Free energy of the spin-½ anisotropic XY ferromagnet in a field on the fluorite net with two types of bond at T = 6

The infinite fluorite net has sites A, B and C in each cell (x,y,z). With a bare letter meaning cell 0, the bonds of type 1 are the translates of A–B, A–B(−1,0,0), B–C and B–C(−1,0,0); those of type 2 are the translates of A–B(0,−1,0), A–B(0,0,−1), B–C(0,−1,0) and B–C(0,0,−1). Each site has Pauli matrices X, Y, Z, and H is the sum of −2 XᵢXⱼ − YᵢYⱼ over bonds of type 1, −XᵢXⱼ − (1/2) YᵢYⱼ over bonds of type 2 and −2 Zᵢ over sites. Bound f = −T ln tr e^(−H/T) per site.

Bounds are rounded outwards (lower ones down, upper ones up). Gaps and their scale Δ come from the printed numbers, and Δ is rounded up.

Cover the lattice with copies of a tile of N sites. The product of their Gibbs states gives Nf ≤ −T ln tr e^(−H_tile/T) + ⟨cut bonds⟩ (Gibbs–Bogoliubov).

The tile 1 = A, 2 = B, 3 = C has these levels.
even number of ↓: on ↑↑↑, ↑↓↓, ↓↑↓, ↓↓↑, [−6, −1, 0, −1; −1, 2, −3, 0; 0, −3, 2, −3; −1, 0, −3, 2] gives −2√10, −2, 2, 2√10
odd number of ↓: on ↑↑↓, ↑↓↑, ↓↑↑, ↓↓↓, [−2, −3, 0, −1; −3, −2, −3, 0; 0, −3, −2, −1; −1, 0, −1, 6] gives −2√10, −2, 2, 2√10
The trace is 2e^(1.0540926) + 2e^(1/3) + 2e^(−1/3) + 2e^(−1.054093) ≈ 10.66004, and the cut bonds average zero, so f ≤ −4.7330.

These are the bounds from the tiles found to keep the most squared coupling, with times that leave out that search.
N | bonds kept | f ≤ | time
3 | 2 of 8 | −4.7330 | <0.01 s
6 | 6 of 16 | −4.8628 | <0.01 s
9 | 10 of 24 | −4.9064 | 0.05 s

Now order the sites by z, then y, then x, then letter. Give each a shield, a few earlier sites, and let h be its bonds to earlier sites plus its field. By strong subadditivity, f is at least the mean over sites of ⟨h⟩ − T[S(site and shield) − S(shield)]. Each term alone is at least −T ln λmax(R), where R is e^(−h/T) traced over the site.
A has the earlier neighbours B(−1,0,0), B(0,−1,0), B(0,0,−1), and R has eigenvalues 2.142, 2.145, 2.244, 2.269, 2.276, 2.308, 2.633, 2.637. Its shield then grows by C(−1,0,0).
B has the earlier neighbours A, C(−1,0,0), C(0,−1,0), C(0,0,−1), and R spans 2.112 to 3.319.
C has the earlier neighbour B, and R has eigenvalues 2.244, 2.269. Its shield then grows by C(1,−1,0), C(1,0,−1), C(0,1,−1).
So −2 ln(2.637 × 3.319 × 2.269) gives f ≥ −5.98. The Markov entropy decomposition instead minimizes that mean over density matrices that agree wherever their images under H's symmetries overlap, with shields grown to k sites. Its gap to the best tiling's f ≤ −4.9064 is given relative to Δ = 1.30, the most that the best lower bound lets f lie below −T ln 2.
k | unknown averages | f ≥ | gap/Δ | time
1 | 206 | −5.6937 | 61% | 0.4 s
2 | 216 | −5.5836 | 52% | 0.3 s
3 | 236 | −5.5804 | 52% | 0.3 s
4 | 541 | −5.4572 | 42% | 1 s

These are some uncertified averages in the density matrices that attain those bounds.
average | k = 1 | k = 2 | k = 4
⟨XX⟩ on A, B | 0.540 | 0.520 | 0.476
⟨YY⟩ on A, B | 0.093 | 0.092 | 0.099
⟨XX⟩ on A, B(0,−1,0) | 0.542 | 0.514 | 0.460
⟨YY⟩ on A, B(0,−1,0) | 0.051 | 0.051 | 0.068
⟨Z⟩ on A | 0.243 | 0.253 | 0.262
⟨Z⟩ on B | 0.193 | 0.189 | 0.203
⟨XX⟩ on B(−1,0,0), B(0,−1,0) | 0.927 | 0.924 | 0.872
⟨XX⟩ on B(0,−1,0), B(0,0,−1) | 0.944 | 0.942 | 0.893
⟨XX⟩ on A, C(−1,0,0) | 0.886 | 0.642 | 0.296

With translations as the only lattice symmetry, k = 3 gives −5.6194. For comparison, the high-temperature series −T ln 2 − (37/6)T⁻¹ + (983/72)T⁻³ is no bound. It is set beside the bounds on f here.
T | k = 3 ≥ | tiles ≤ | series
24 | −17.001 | −16.833 | −16.891
12 | −9.053 | −8.709 | −8.824
6 | −5.581 | −4.906 | −5.123
3 | −4.505 | −3.375 | −3.629
3/2 | −4.387 | −2.933 | −1.106